Stability against breakup of charges (+1, +4, −2, −3) of masses (10, 1, 1, 1)

Four point charges move in continuous three-dimensional space, with H = Σ pᵢ²/2mᵢ + Σᵢ<ⱼ qᵢqⱼ/rᵢⱼ and ħ = 1. Particles 1 to 4 have charges +1, +4, −2, −3 and masses 10, 1, 1, 1. E is the bottom of the spectrum, at zero total momentum. Labels such as 13 name groups of particles. Is there a bound state, and by how much?

All bounds are rounded outwards (lower ones down, upper ones up). Percentages come from the printed numbers and, except the first trial function's, are rounded down.

By the HVZ theorem the continuum starts at the lowest breakup into two fragments. A trial energy proves binding only against lower bounds on those. A fragment with no attraction counts as 0, and a pair with attraction −g/r and ν = 1/mᵢ + 1/mⱼ has −g²/(2ν). Triples are bounded below by a verified local energy (Barta) or by their pairs. Upper bounds come from Gaussians or from their own breakups. Rounded outwards:
13: g = 2, ν = 1.1, energy [−1.819, −1.818]
14: g = 3, ν = 1.1, energy [−4.091, −4.090]
23: g = 8, ν = 2, energy −16
24: g = 12, ν = 2, energy −36
123: [−16.022, −16.000], not shown to be below its pair 23
124: [−36.044, −36.000], not shown to be below its pair 24
134: [−4.102, −4.090], not shown to be below its pair 14
234: [−38.126, −38.008], at least 5.5% below its pair 24

The breakups are:
fragments | their charges | energy
234 + 1 | −1, +1 | [−38.126, −38.008]
13 + 24 | −1, +1 | [−37.819, −37.818]
124 + 3 | +2, −2 | [−36.044, −36.000]
14 + 23 | −2, +2 | [−20.091, −20.090]
123 + 4 | +3, −3 | [−16.022, −16.000]
134 + 2 | −4, +4 | [−4.102, −4.090]
12 + 34 | +5, −5 | 0
The lowest is 234 + 1. If the lowest breakup has oppositely charged fragments, their 1/r tail binds them. Here every breakup is of that type. So the system is bound whatever a trial function gives.

A first trial function is exp(−Σ aᵢⱼrᵢⱼ²), with a₁₃ = 0.90, a₁₄ = 0.16, a₂₃ = 0.17, a₂₄ = 10 and the rest zero. Its kinetic energy is (3/2)Σaν ≈ (3/2)(0.90 × 1.1 + 0.16 × 1.1 + 0.17 × 2 + 10 × 2) ≈ 32.3. Each ⟨1/r⟩ is √(8/(πΩ)), where Ω is the pair's resistance in a network of conductances aᵢⱼ: Ω₁₂ = 3.328, Ω₁₃ = 1.019, Ω₁₄ = 3.323, Ω₂₃ = 3.289, Ω₂₄ = 0.09925, Ω₃₄ = 3.300. The potential energy is 4 × 0.8747 − 2 × 1.581 − 3 × 0.8754 − 8 × 0.8799 − 12 × 5.065 + 6 × 0.8784 ≈ −64.8. The total, about −32.5, is 15% short of −38.126.

Sums of such Gaussians, with every aᵢⱼ locally optimized as a random search adds terms, under a growing cap on their widths, give in ball arithmetic the upper bounds U. Margins are relative, and rounded down.
Gaussians | U | margin below −38.126 | below −38.008 (no proof) | seconds
1 | −32.5 | −14.8% | −14.5% | 0.03
3 | −37.8 | −0.856% | −0.548% | 0.1
8 | −38.6 | 1.24% | 1.55% | 0.3
20 | −38.986 | 2.25% | 2.57% | 1.0
60 | −39.083 | 2.51% | 2.82% | 2.8
200 | −39.094 | 2.53% | 2.85% | 11

U first passes −38.126 with eight Gaussians. The system is bound, by at least 0.968. A separate splitting of H into triples gives E ≥ −39.99, so the binding energy is at most 1.99.

In the last trial state (⟨1/r⟩ is rounded so as to raise the energy, and ⟨r⟩ is uncertified):
pairs | qᵢqⱼ | ⟨1/r⟩ | ⟨r⟩ | ⟨r⟩ of the pair alone
12 | +4 | 1.3063 | 0.997 | –
13 | −2 | 1.7689 | 0.830 | 0.825
14 | −3 | 1.3571 | 0.996 | 0.550
23 | −8 | 2.0101 | 0.811 | 0.375
24 | −12 | 5.8253 | 0.261 | 0.250
34 | +6 | 1.6971 | 0.843 | –